Raising a lower bound for paired electrons, a few operators at a time: one C=N bond and one lone pair of oxazole with its C4–H8 bond stretched to 2.50 Å

Oxazole (C₃H₃NO, SMILES c1cocn1, with its heavy atoms numbered from the left), with its C4–H8 bond stretched from 1.07 to 2.50 Å. Bond lengths in Å: C4–N 1.29. We keep 6 electrons in 5 localized RHF/6-31G orbitals, and freeze the other 30. Filled in the mean field: 1 = σ(C4–N), 2 = p(O), 3 = π(C4–N). Empty: 4 = π*(C4–N), 5 = σ*(C4–N).

We keep only the states in which every orbital is empty or holds a pair (seniority zero), so that each orbital is a pseudospin. Let b_p remove the pair from orbital p, and n_p = b_p†b_p. Operators on different orbitals commute, b_p b_p = 0 and b_p b_p† = 1 − n_p. Then H = Σ ε_p n_p + Σ_(p<q) [V_pq n_p n_q + K_pq (b_p†b_q + b_q†b_p)], where ε is the energy of a pair, V the repulsion of two pairs and K the exchange integral. It is defined by these rounded values, in millihartree, and any others are zero.
ε1 = −6222, ε2 = −4204, ε3 = −4633, ε4 = −4022, ε5 = −3564
V12 = 1201, V13 = 2065, V14 = 2041, V15 = 2555, V23 = 1091, V24 = 1319, V25 = 1247, V34 = 1595, V35 = 2051, V45 = 2029
K12 = 2, K13 = 62, K14 = 25, K15 = 163, K23 = 11, K24 = 58, K25 = 3, K34 = 132, K35 = 27, K45 = 38

E₀ is the lowest energy of this H for 3 pairs. Leaving out states can only raise the energy, so a lower bound for this H is not one for the whole active space. ⟨H⟩ is linear in the moments, the expectation values of normal-ordered products. As H is real, we can take the state to be real, so that a product and its adjoint have the same moment. Minimizing ⟨H⟩ over all values of the moments that meet a chosen set of necessary conditions is a semidefinite program, and gives a lower bound (the moment or sum-of-squares hierarchy, or bootstrap).

The conditions that we impose are:
- Products of occupations have the moments of some probability distribution over determinants with 3 pairs. Any other moment has the box bounds ±0.5.
- The square O†O has ⟨O†O⟩ ≥ 0 for every real combination O of the operators in a chosen basis, so that their moment matrix ⟨A†B⟩ is positive semidefinite. The basis can hold products of b, b† and n on up to two orbitals. The matrix has a block for each change in the number of pairs: b (with nb), b† (with nb†), b†b (with 1, n and nn), bb and b†b†. A moment enters the program when it first appears in H or in a condition, so a larger basis can bring new unknowns. So we test a candidate on the known part of its matrix, leaving out the operators whose products with it are new moments.

This H is small enough to diagonalize, so we do that first. To make a trial state, we take the main kets of the exact lowest state, and optimize and round their amplitudes. This trial state, which we don't normalize, gives an upper bound. Its kets list the orbitals that hold a pair.
ψ = 100|1 2 3⟩ − 16|1 2 4⟩ − 6|2 3 5⟩ − 4|1 3 4⟩ + |2 4 5⟩
Its energy is U ≈ −10734.631, and its correlation energy, counted from its first ket, is 33. The orbitals hold 1.99, 2.00, 1.95, 0.05 and 0.01 electrons. By the gap we mean U minus the lower bound, and by a gain or loss a rise or fall of the lower bound. We also use E₀ to judge our progress and decide when to stop.

We start with an empty basis. The bound is then −11223.

At each step we look for single operators or small groups that would rule out the current minimizer, and shortlist them, mainly by cheap estimates that use ψ. We try each candidate by solving again, and keep the one that raises the bound most per operator. Those that we show or work through are picked afterwards: the winner, and a sample that favours large gains and violations. Choices are made before rounding, and ties or very near ties are broken arbitrarily. Gains, losses and computed bounds follow from the rounded gaps, so a very small gain or loss shows as zero. Moments, matrix entries, weights and other diagnostics are each rounded from unrounded values, so they can disagree in the last digits, or show as zero when small. Numbers are computed in floating point unless they are called proved. Proved bounds are rounded outwards, and the windows between them come from the printed numbers, as do percentages. By the minimizer we mean the optimal moments, taken near their analytic centre if they aren't unique.

The dual solution is a certificate: it writes ⟨H⟩ as the bound plus nonnegative terms, such as weighted squares. A term's slack is its value in ψ, so the slacks add up to the gap and show where the bound, or ψ, falls short. In a tight certificate, an operator's square can therefore have a large weight only if the operator nearly annihilates ψ. A certificate's split into squares isn't unique, so squares that we quote in different places can come from different splits. In tables, O combines the new operators, and perhaps some already in the basis, so that its square has a negative average at the minimizer.

Step 1. The gap is 488. We try 22 candidates, and show 10.
The off-diagonal moments that lower the minimizer's energy most, relative to ψ, are ⟨b1†b5⟩ = −0.5 (−0.06 in ψ; coefficient 326 in ⟨H⟩, counting every term with this moment), ⟨b3†b4⟩ = −0.5 (−0.16 in ψ; coefficient 264 in ⟨H⟩) and ⟨b1†b3⟩ = −0.5 (0.00 in ψ; coefficient 124 in ⟨H⟩).
add | O | ⟨O†O⟩ | in ψ | gain
n1, b1†b5 | b1†b5 + 0.4 n1 | −0.24 | 0.12 | 153
b1, b4, b5 | b4 + b5 + 0.6 b1 | −1.8 | 0.32 | 210
b1†, b2† | b1† + b2† | −1.0 | 0.01 | 2
b1†, b2†, b3† | b1† + b2† + b3† | −3.0 | 0.04 | 75
b1†, b3†, b4† | b1† + b3† + 0.6 b4† | −1.8 | 0.19 | 198
b1†, b3†, b5† | b1† + b3† + 0.6 b5† | −1.8 | 0.32 | 237
b1†, b5† | b1† + 0.4 b5† | −0.24 | 0.12 | 148
b2†, n2b1† | b2† + n2b1† | −1.0 | 0.01 | 2
b5†, n5b1† | n5b1† + 0.4 b5† | −0.24 | 0.12 | 153
n1b5†, n5b1† | n5b1† + 0.4 n1b5† | −0.24 | 0.12 | 153
We keep b1†, b3† and b5†. To see why b1† and b5† go together, note that b1†|2 3 5⟩ = b5†|1 2 3⟩. These kets have amplitudes −6 and 100 in ψ, so they cancel in b1† + 0.06 b5†. Its square averages to 0.000006 in ψ, against 0.0036 for b1† alone. The new certificate has b5† in the square of b1† + 0.17 b3† + 0.09 b5†, with weight 1777, and its cross terms with b5† supply all of the coefficient 326 of ⟨b1†b5⟩ in ⟨H⟩.

Step 2. The gap is 251.3. We try 22 candidates, and show 7.
Terms with most slack, taking at most one from each block: 264(0.5 + ⟨b3†b4⟩) has 91; 116(0.5 + ⟨b2†b4⟩) has 53; 76(0.5 + ⟨b4†b5⟩) has 38.
(a) The minimizer has ⟨b1†b4⟩ = −0.5 (0.00 in ψ; coefficient 50 in ⟨H⟩), ⟨b3†b4⟩ = −0.5 (−0.16 in ψ; coefficient 264 in ⟨H⟩), ⟨n1⟩ = 0.99, ⟨n3⟩ = 1.00, ⟨n4⟩ = 0.01 and ⟨b1†b3⟩ = 0.00. For O = b1† + b3† + 0.7 b4†,
⟨O†O⟩ = [1 − ⟨n1⟩] + [1 − ⟨n3⟩] + 0.49[1 − ⟨n4⟩] + 2⟨b1†b3⟩ + 1.4⟨b1†b4⟩ + 1.4⟨b3†b4⟩ = 0.01 + 0.00 + 0.49 + 0.00 − 0.70 − 0.70 = −0.90, against 0.29 in ψ.
Adding b4† would constrain ⟨b3†b4⟩, ⟨b4†b5⟩ and ⟨b1†b4⟩, whose box-bound terms have slack 91 + 38 + 25 = 154. It gains 141.8.
(b) The minimizer has ⟨b4†b5⟩ = −0.5 (0.00 in ψ; coefficient 76 in ⟨H⟩), ⟨n5⟩ = 0 and ⟨b3†b5⟩ = −0.03. For O = b4 + 0.9 b5 + 0.3 b3,
⟨O†O⟩ = ⟨n4⟩ + 0.81⟨n5⟩ + 0.09⟨n3⟩ + 1.8⟨b4†b5⟩ + 0.6⟨b3†b4⟩ + 0.54⟨b3†b5⟩ = 0.01 + 0.00 + 0.09 − 0.90 − 0.30 − 0.02 = −1.12, against 0.02 in ψ.
Adding b3, b4 and b5 would constrain ⟨b3†b4⟩ and ⟨b4†b5⟩, whose box-bound terms have slack 91 + 38 = 129. They gain 137.8.
Gains from other candidates: n3 and b3†b4 → 104.4; b2† → 16.0; b2† and b4† → 213.9; n3b4† and n4b3† → 107.8; n4b5† and n5b4† → 38.0.
We keep b4†. Note that b3†|1 2 4⟩ = b4†|1 2 3⟩. These kets have amplitudes −16 and 100 in ψ, so they cancel in b3† + 0.16 b4†. Its square averages to less than 0.00001 in ψ, against 0.025 for b3† alone. The new certificate has b4† in the square of b3† + 0.19 b1† + 0.16 b4† + 0.04 b5†, with weight 831, and its cross terms with b4† supply all of the coefficient 264 of ⟨b3†b4⟩ in ⟨H⟩.

Step 3. The gap is 109.5. We try 22 candidates, and show 11.
Terms with most slack: 116(0.5 + ⟨b2†b4⟩) has 53; 65(0.5 + ⟨b4†b5⟩) has 32.
(a) The minimizer has ⟨b1†b2⟩ = −0.5 (0.00 in ψ; coefficient 4 in ⟨H⟩), ⟨n1⟩ = 0.99 and ⟨n2⟩ = 1. For O = b1† + b2†,
⟨O†O⟩ = [1 − ⟨n1⟩] + [1 − ⟨n2⟩] + 2⟨b1†b2⟩ = 0.01 + 0.00 − 1.00 = −0.99, against 0.01 in ψ.
Adding b2† would constrain ⟨b2†b4⟩, ⟨b2†b3⟩, ⟨b2†b5⟩ and ⟨b1†b2⟩, whose box-bound terms have slack 53 + 11 + 3 + 2 = 69. It gains 72.1.
(b) The minimizer has ⟨b2†b3⟩ = −0.5 (0.01 in ψ; coefficient 22 in ⟨H⟩), ⟨n3⟩ = 0.98, ⟨n2n3⟩ = 0.98, ⟨n2n4⟩ = 0.03 and ⟨b2†b4⟩ = −0.5. For O = b2†b3 + 0.2 b4†b2 + 0.5,
⟨O†O⟩ = [⟨n3⟩ − ⟨n2n3⟩] + 0.04[⟨n2⟩ − ⟨n2n4⟩] + 0.25 + ⟨b2†b3⟩ + 0.2⟨b2†b4⟩ = 0.00 + 0.04 + 0.25 − 0.50 − 0.10 = −0.31, against 0.29 in ψ.
Adding the constant, b2†b3 and b4†b2 would constrain ⟨b2†b4⟩ and ⟨b2†b3⟩, whose box-bound terms have slack 53 + 11 = 64. They gain 10.9.
Gains from other candidates: the constant and b2†b4 → 55.8; the constant, b2†b4 and b4†b5 → 88.2; the constant, b5†b4 and n5 → 32.3; b4†b2 and n4 → 36.0; b2, b3 and b4 → 55.2; b2, b4 and b5 → 69.2; n1b2† → 2.0; n3b2† → 11.0; n4b2† → 55.9.
We keep b2†. Note that b2†|1 3 4⟩ = b4†|1 2 3⟩. These kets have amplitudes −4 and 100 in ψ, so they cancel in b2† + 0.04 b4†. Its square averages to 0.000006 in ψ, against 0.0016 for b2† alone. The new certificate has b2† in the square of b2† + 0.04 b4† + …, with weight 1549, and its cross terms with b2† supply all of the coefficient 116 of ⟨b2†b4⟩ in ⟨H⟩.

Step 4. The gap is 37.4. We try 22 candidates, and show 7.
Terms with most slack: 65(0.5 + ⟨b4†b5⟩) has 32.
The minimizer has ⟨b4†b5⟩ = −0.5 (0.00 in ψ; coefficient 76 in ⟨H⟩), ⟨n4⟩ = 0.03, ⟨n5⟩ = 0 and ⟨n4n5⟩ = 0. For O = b4†b5 + 0.8 n4 + 0.3,
⟨O†O⟩ = [⟨n5⟩ − ⟨n4n5⟩] + 0.64⟨n4⟩ + 0.09 + 2.2⟨b4†b5⟩ + 0.48⟨n4⟩ = 0.00 + 0.02 + 0.09 − 1.10 + 0.01 = −0.98, against 0.12 in ψ.
Adding the constant, n4 and b4†b5 would constrain ⟨b4†b5⟩, whose box-bound term has slack 32.3. They gain 32.3.
Other candidates:
add | O | ⟨O†O⟩ | in ψ | gain
1, b4†b5, b5†b4 | b4†b5 + 0.9 b5†b4 + 0.7 | −0.82 | 0.51 | 31.1
1, b5†b4 | b5†b4 + 0.4 | −0.21 | 0.19 | 19.9
n4, b4†b5 | n4 + b4†b5 | −1.0 | 0.03 | 32.3
b4, b5 | b4 + b5 | −1.0 | 0.03 | 32.3
n4b5†, n5b4† | n4b5† + n5b4† | −1.0 | 0.03 | 32.3
n5b4† | n5b4† + 0.4 b5† | −0.24 | 0.16 | 31.0
We keep n5b4†. The new certificate has n5b4† in the square of n5b4† + 0.04 b5†, with weight 835, and its cross terms with n5b4† supply 65 of the coefficient 76 of ⟨b4†b5⟩ in ⟨H⟩.

Step 5. The gap is 6.35. We try 22 candidates, and show 7.
The minimizer has ⟨b4†b5⟩ = −0.039 (0.00 in ψ; coefficient 76 in ⟨H⟩), ⟨n4⟩ = 0.03, ⟨n5⟩ = 0.001 and ⟨n4n5⟩ = 0. For O = n5 + 0.7 b5†b4,
⟨O†O⟩ = ⟨n5⟩ + 0.49[⟨n4⟩ − ⟨n4n5⟩] + 1.4⟨b4†b5⟩ = 0.001 + 0.015 − 0.055 = −0.039, against 0.017 in ψ.
Adding b5†b4 and n5 gains 1.21.
Other candidates:
add | O | ⟨O†O⟩ | in ψ | gain
b1†b4, b5†b1, n5 | n5 − 0.3 b1†b4 + 0.1 b5†b1 | −0.0072 | 0.0016 | 4.04
b5†b1, b5†b4, n5 | n5 + 0.6 b5†b4 + 0.1 b5†b1 | −0.042 | 0.011 | 5.45
b5†b1, n5 | n5 + 0.1 b5†b1 | −0.0057 | 0.0016 | 1.27
b1, b4, b5 | b5 + 0.6 b4 + 0.1 b1 | −0.041 | 0.011 | 5.45
b1, b5 | b5 + 0.1 b1 | −0.0057 | 0.0016 | 1.27
n4b5† | n5b4† + 0.7 n4b5† | −0.037 | 0.016 | 1.22
We keep b5†b1, b5†b4 and n5. Note that n5|2 3 5⟩ = b5†b1|1 2 3⟩. These kets have amplitudes −6 and 100 in ψ, so they cancel in n5 + 0.06 b5†b1. Its square averages to 0.000006 in ψ, against 0.0036 for n5 alone. The new certificate has b5†b1 in the square of n5 + 0.06 b5†b1 + 0.04 b5†b4, with weight 828, and its cross terms with b5†b1 supply 99 of the coefficient 326 of ⟨b1†b5⟩ in ⟨H⟩.

Step 6. The gap is 0.900. We try 22 candidates, and show 6.
Slack in each block or other part of the certificate, leaving out any that rounds to zero: determinants 0.09, b†b 0.04, b† 0.77.
Terms with most slack: the square of b3† + 0.16 b4† + 0.14 b2† + 0.03 b5† + … with weight 826 has 0.66.
The minimizer has ⟨b3†b5⟩ = −0.028 (0.000 in ψ; coefficient 54 in ⟨H⟩), ⟨n5⟩ = 0.0036 and ⟨n3n5⟩ = 0.0036. For O = b3†b5 + 0.03,
⟨O†O⟩ = [⟨n5⟩ − ⟨n3n5⟩] + 0.0009 + 0.06⟨b3†b5⟩ = 0.00000 + 0.00090 − 0.00168 = −0.00078, against 0.0010 in ψ.
Adding the constant and b3†b5 gains 0.002, though neither helps alone.
Other candidates:
add | O | ⟨O†O⟩ | in ψ | gain
1, b4†b2, n1n2 | n1n2 + 0.9 n5 − 0.04 b4†b2 − 1 | −0.0013 | 0.00004 | 0.073
b5†b3 | b5†b4 + 0.8 n5 + 0.2 b5†b3 | −0.0048 | 0.0055 | 0.171
b1, b3, b5 | b5 + 0.06 b1 + 0.03 b3 | −0.00073 | 0.00088 | 0.202
n5b2† | b2† − 0.6 n5b2† + 0.04 b4† | −0.0012 | 0.00001 | 0.075
n5b3† | n5b3† + 0.03 b5† | −0.00076 | 0.0010 | 0.002
We keep b5†b3. Note that b5†b4|1 2 4⟩ = b5†b3|1 2 3⟩. These kets have amplitudes −16 and 100 in ψ, so they cancel in b5†b4 + 0.16 b5†b3. Its square averages to 0.0016 in ψ, against 0.026 for b5†b4 alone. The new certificate has b5†b3 in the square of b5†b4 + 0.76 n5 + 0.17 b5†b3, with weight 55, and its cross terms with b5†b3 supply 14 of the coefficient 54 of ⟨b3†b5⟩ in ⟨H⟩.

Step 7. The gap is 0.729. We try 22 candidates, and show 10.
(a) The minimizer has ⟨n5b1†b3⟩ = −0.31 (0.00 in ψ; coefficient 0 in ⟨H⟩), ⟨n3⟩ = 0.98, ⟨n5⟩ = 0.00 and ⟨n1n5⟩ = 0. For O = b3† + n5b1†,
⟨O†O⟩ = [1 − ⟨n3⟩] + [⟨n5⟩ − ⟨n1n5⟩] + 2⟨n5b1†b3⟩ = 0.02 + 0.00 − 0.62 = −0.60, against 0.029 in ψ.
Adding n5b1† would bring in the new moment ⟨n5b1†b2⟩. It gains 0.324.
(b) The minimizer has ⟨n1⟩ = 1.00 and ⟨n3n5⟩ = 0.00. For O = b1† + n5b3†,
⟨O†O⟩ = [1 − ⟨n1⟩] + [⟨n5⟩ − ⟨n3n5⟩] + 2⟨n5b1†b3⟩ = 0.00 + 0.00 − 0.62 = −0.62, against 0.004 in ψ.
Adding n5b3† would bring in the new moment ⟨n5b2†b3⟩. It gains 0.324.
(c) For O = b1b5 + b3b5,
⟨O†O⟩ = ⟨n1n5⟩ + ⟨n3n5⟩ + 2⟨n5b1†b3⟩ = 0.00 + 0.00 − 0.62 = −0.62, against 0.003 in ψ.
Adding b1b5 and b3b5 gains 0.319.
Gains from other candidates: b1†b3 → 0.318; b1†b3, b3†b1 and n1n5 → 0.320; b1†b5 and b3†b5 → 0.319; b3†b1 → 0.303; b3, n1b3 and n5b1 → 0.319; n5b1 and n5b3 → 0.319; n5b1† and n5b3† → 0.324.
We keep n5b1†. The new certificate has n5b1† in the square of n5b1† − 0.51 b1† + 0.03 b5† + …, with weight 3675, and its cross terms with n5b1† supply 217 of the coefficient 326 of ⟨b1†b5⟩ in ⟨H⟩.

With 11 operators added, the bound is −10735.036 and the gap is 0.405. We stop here, because little is left to gain in this way.

Gains from completing one block: b†b → 0.091; b → 0.091; b† → 0.086; bb → 0.000; b†b† → 0.075.
Putting every allowed operator into the basis would leave a gap of 0.314.

For a proof in whole numbers, we take the conditions that we chose, and leave out operators or split blocks wherever that loses little. We then search for whole numbers near their sum-of-squares certificate for 10⟨H⟩, by lattice reduction and simulated annealing. Each Gram matrix Z below is given by its lower triangle. It is positive semidefinite, since in Gaussian elimination every pivot is positive, and so Σ Z_AB ⟨A†B⟩ ≥ 0.

n5: 8707
b5†b4: 347 469
b5†b1: 527 27 32
b5†b3: 133 79 9 14
Pivots: 8707, 455, 0.02, 0.02

n5b1†: 36081
b1†: −17942 18051
b2†: 0 20 14904
b3†: 9 611 110 7905
b4†: −133 223 580 1241 217
b5†: 1103 0 30 137 22 68
n5b4†: 214 −54 0 79 12 11 18
Pivots: 36081, 9129, 14904, 7863, 0.03, 0.01, 3.2

Subtract the averages of all these from 10⟨H⟩. For example, these coefficients of 10⟨H⟩ split as follows:
⟨b1†b2⟩: 40 = 40 (b†)
⟨b1†b3⟩: 1240 = 18 (b†b) + 1222 (b†)
⟨b1†b4⟩: 500 = 54 (b†b) + 446 (b†)
⟨b1†b5⟩: 3260 = 1054 (b†b) + 2206 (b†)
⟨b2†b3⟩: 220 = 220 (b†)
⟨b2†b4⟩: 1160 = 1160 (b†)
⟨b2†b5⟩: 60 = 60 (b†)
⟨b3†b4⟩: 2640 = 158 (b†b) + 2482 (b†)
⟨b3†b5⟩: 540 = 266 (b†b) + 274 (b†)
⟨b4†b5⟩: 760 = 694 (b†b) + 66 (b†)
The part of the remainder that has only occupations is −41145 − 44201⟨n1⟩ − 27136⟨n2⟩ − 38439⟨n3⟩ − 40472⟨n4⟩ − 44518⟨n5⟩ + 12010⟨n1n2⟩ + 20650⟨n1n3⟩ + 20410⟨n1n4⟩ + 25779⟨n1n5⟩ + 10910⟨n2n3⟩ + 13190⟨n2n4⟩ + 12470⟨n2n5⟩ + 15950⟨n3n4⟩ + 20524⟨n3n5⟩ + 20801⟨n4n5⟩.
Its lowest values on determinants are −107351 on n1n2n3, −107344 on n1n2n4, −107334 on n2n3n5, −107299 on n3n4n5, −107247 on n1n3n4 and −107142 on n2n3n4.
Every other moment cancels.
So E₀ ≥ −107351/10. The computed bound was −10735.036, so this shorter proof gives up 0.064.

With the trial state, we have proved −10735.100 ≤ E₀ ≤ −10734.630, a window of 0.470, or 1.4% of ψ's correlation energy. Our earlier diagonalization gave E₀ ≈ −10734.945, so the lower bound is off by 0.155 and the upper by 0.315.